Handy–Bessis bounds for the asymmetric double well x⁸ − 0.25x⁶ − 2x² + x

A particle on the whole line has H = ½p² + V, with V = x⁸ − 0.25x⁶ − 2x² + x and ħ = m = 1. V has a local minimum of −2.28 at x ≈ −0.962; a local minimum of −0.425 at x ≈ 0.882; a local maximum of 0.125 at x ≈ 0.250. Bound the lowest level, E₀.

Bounds, including derived ones, are rounded outwards (lower ones down, upper ones up). Widths come from the printed numbers.

The lowest state has no node, so μₜ = ∫xᵗψ dx are the moments of a positive measure. For a test function h, (H − E)h = R with
  R = −0.5h″ + (x⁸ − 0.25x⁶ − 2x² + x − E)h.
At E = E₀, ∫Rψ dx = 0. Taking h = xᵗ gives
  μₜ₊₈ − 0.25μₜ₊₆ − 2μₜ₊₂ + μₜ₊₁ − Eμₜ − 0.5t(t − 1)μₜ₋₂ = 0
With μ₀ = 1, in terms of E, μ₁, μ₂, μ₃, μ₄, μ₅, μ₆ and μ₇,
  μ₈ = E − μ₁ + 2μ₂ + 0.25μ₆
  μ₉ = Eμ₁ − μ₂ + 2μ₃ + 0.25μ₇
  μ₁₀ = (16 + 4E − 4μ₁ + 8μ₂ + 16Eμ₂ − 16μ₃ + 32μ₄ + μ₆)/16
  μ₁₁ = (48μ₁ + 4Eμ₁ − 4μ₂ + 8μ₃ + 16Eμ₃ − 16μ₄ + 32μ₅ + μ₇)/16

Their Hankel matrix must be positive. For instance,
  μ₆μ₈ − μ₇² = Eμ₆ − μ₁μ₆ + 2μ₂μ₆ + 0.25μ₆² − μ₇² ≥ 0
Where that fails, some h has R > 0, which the integral above forbids at E₀. At E = −0.7,
  h = x⁶ − 4x⁴ + x³ + 3x² − 2x + 4.5
  h″ = 30x⁴ − 48x² + 6x + 6
  R = x¹⁴ − 4.25x¹² + x¹¹ + 4x¹⁰ − 2.25x⁹ + 1.75x⁸ + 1.5x⁷ + 7.575x⁶ − 6x⁵ − 22.8x⁴ + 7.7x³ + 15.1x² + 0.1x + 0.15
R is positive, with minimum 0.15 at x ≈ −0.00332. As h > 0 too, the local energy E + R/h exceeds E, and E₀ > −0.7 (Barta).
At E = 0.3,
  h = x⁸ − 8x⁶ + 4x⁵ + 18x⁴ − 21x³ + 7x² + 30x − 36
  h″ = 56x⁶ − 240x⁴ + 80x³ + 216x² − 126x + 14
  R = x¹⁶ − 8.25x¹⁴ + 4x¹³ + 20x¹² − 22x¹¹ + 0.5x¹⁰ + 36.25x⁹ − 22.05x⁸ − 23.5x⁷ − 48.6x⁶ + 58.8x⁵ + 79.6x⁴ − 86.7x³ − 8.1x² + 18x + 3.8
R is positive, with minimum 0.37 at x ≈ −0.264. Here h changes sign at x ≈ −1.48 and 1.15. Kept only where h < 0, so that hR < 0, the test function is a trial state of energy below E, so E₀ < 0.3.
The table has the best bounds found as more moments are used, each with an exactly checked h. Diagonalization guides the search for E. The interval's width is relative to the first excitation energy, E₁ − E₀ ≈ 1.68.

moments up to | matrix size | E₀ | width | seconds
x⁸ | 5 | ≥ −2.28 | — | 0.02
x¹⁰ | 6 | ≥ −2.28 | — | 0.03
x¹² | 7 | ≥ −1.77 | — | 0.03
x¹⁴ | 8 | [−0.54, 0.81] | 0.80 | 0.04
x¹⁶ | 9 | [−0.43, 0.15] | 0.35 | 0.05
x²⁰ | 11 | [−0.23, −0.09] | 0.083 | 0.08
x²⁴ | 13 | [−0.179, −0.151] | 0.017 | 0.1
x²⁸ | 15 | [−0.1621, −0.1570] | 0.0030 | 0.2
x³² | 17 | [−0.1614, −0.16052] | 5.2×10⁻⁴ | 0.2
x⁴⁰ | 21 | [−0.160744, −0.160719] | 1.5×10⁻⁵ | 0.4

Any positive factor may multiply both the measure and the test function, which changes the recursion. With moments up to x²⁰, and factors scaled to the diagonalized state's size:

factor | E₀ | width
exp(−0.2x²) | [−0.24, −0.111] | 0.077
exp(−0.6x²) | [−0.25, −0.133] | 0.070
exp(−1.5x²) | [−0.186, −0.08] | 0.063
exp(−0.14x⁴) | [−0.199, −0.147] | 0.031
exp(−0.4x⁴) | [−0.1620, −0.1563] | 0.0034
exp(−x⁴) | [−41.36, −0.113] | 25

With the factor exp(−0.4x⁴),
  R = −0.5h″ + 1.6x³h′ + (x⁸ − 1.53x⁶ + 0.4x² + x − E)h
  μₜ₊₈ − 1.53μₜ₊₆ + 0.4(4t + 1)μₜ₊₂ + μₜ₊₁ − Eμₜ − 0.5t(t − 1)μₜ₋₂ = 0
At E = −0.5,
  h = x² − 4x + 7
  h′ = 2x − 4
  h″ = 2
  R = x¹⁰ − 4x⁹ + 5.47x⁸ + 6.12x⁷ − 10.71x⁶ + 3.6x⁴ − 7x³ − 0.7x² + 5x + 2.5
R is positive, with minimum 0.52 at x ≈ −0.879. Also h > 0, so E₀ > −0.5.
At E = −0.11,
  h = x⁸ − 6x⁷ + 10x⁶ + 16x⁵ − 50x³ − 25x² + 170x − 200
  h′ = 8x⁷ − 42x⁶ + 60x⁵ + 80x⁴ − 150x² − 50x + 170
  h″ = 56x⁶ − 252x⁵ + 300x⁴ + 320x³ − 300x − 50
  R = x¹⁶ − 6x¹⁵ + 8.47x¹⁴ + 25.18x¹³ − 15.3x¹² − 74.48x¹¹ − 11.8x¹⁰ + 177.9x⁹ − 67.64x⁸ − 116.36x⁷ + 295.1x⁶ − 132.24x⁵ − 290x⁴ + 149.5x³ + 87.25x² − 31.3x + 3
R is positive, with minimum 0.62 at x ≈ 0.146. Here h changes sign at x ≈ −1.69 and 1.54, so E₀ < −0.11.

moments up to | E₀ with this factor | width | seconds
x⁸ | ≥ −1.20 | — | 0.01
x¹⁰ | [−0.43, 0.87] | 0.77 | 0.02
x¹² | [−0.34, 0.02] | 0.21 | 0.02
x¹⁴ | [−0.30, −0.07] | 0.14 | 0.03
x¹⁶ | [−0.23, −0.126] | 0.062 | 0.03
x²⁰ | [−0.1620, −0.1563] | 0.0034 | 0.05
x²⁴ | [−0.1615, −0.16055] | 5.7×10⁻⁴ | 0.07
x²⁸ | [−0.160734, −0.16066] | 4.4×10⁻⁵ | 0.1
x³² | [−0.160734, −0.1607260] | 4.8×10⁻⁶ | 0.2
x⁴⁰ | [−0.16072763, −0.16072757] | 3.6×10⁻⁸ | 0.4

Perturbation theory about the oscillator 4.5x², whose lowest state is exp(−1.5x²), multiplies that state by 1 + h₁ + h₂ + …, with
  h₁ = (−288x + 881x² − 55x⁴ − 44x⁶ − 36x⁸)/864
Its partial sums, of the terms as rounded, compare with the best bounds on E₀ as follows.

order | energy term | sum | (sum − nearer bound)/(E₁ − E₀)
0 and 1 | 415/864 ≈ 0.480 | 0.480 | 0.38
2 | ≈ −0.335 | 0.145 | 0.18
3 | ≈ 0.045 | 0.190 | 0.21
4 | ≈ −4.792 | −4.602 | −2.6
5 | ≈ 193.792 | 189.190 | 110

Let E* be the lowest level for V = x⁸ − 0.125x⁶ − 2x² + x. With test functions exp(−0.4x⁴) h,
  R = −0.5h″ + 1.6x³h′ + (x⁸ − 1.405x⁶ + 0.4x² + x − E)h
  μₜ₊₈ − 1.405μₜ₊₆ + 0.4(4t + 1)μₜ₊₂ + μₜ₊₁ − Eμₜ − 0.5t(t − 1)μₜ₋₂ = 0
  μ₈ = E − μ₁ − 0.4μ₂ + 1.405μ₆
  μ₉ = Eμ₁ − μ₂ − 2μ₃ + 1.405μ₇
  μ₁₀ = (40000 + 56200E − 56200μ₁ − 22480μ₂ + 40000Eμ₂ − 40000μ₃ − 144000μ₄ + 78961μ₆)/40000
At E = −0.5,
  h = x² − 5x + 10
  h′ = 2x − 5
  h″ = 2
  R = x¹⁰ − 5x⁹ + 8.595x⁸ + 7.025x⁷ − 14.05x⁶ + 3.6x⁴ − 9x³ − 0.5x² + 7.5x + 4
R is positive, with minimum 0.81 at x ≈ −0.833. Also h > 0, so E* > −0.5.
At E = 0,
  h = x⁶ − 4x³ − x² + 15x − 18
  h′ = 6x⁵ − 12x² − 2x + 15
  h″ = 30x⁴ − 24x − 2
  R = x¹⁴ − 1.405x¹² − 4x¹¹ − x¹⁰ + 20.62x⁹ − 6.595x⁸ − 20.075x⁷ + 25.29x⁶ − 20.8x⁵ − 22.6x⁴ + 29x³ + 7.8x² − 6x + 1
R is positive, with minimum 0.30 at x ≈ 0.207. Here h changes sign at x ≈ −1.72 and 1.50, so E* < 0.
Moments up to x⁴⁰ put E* in [−0.11278350, −0.11278344], and E* − E₀ in [0.04794407, 0.04794419].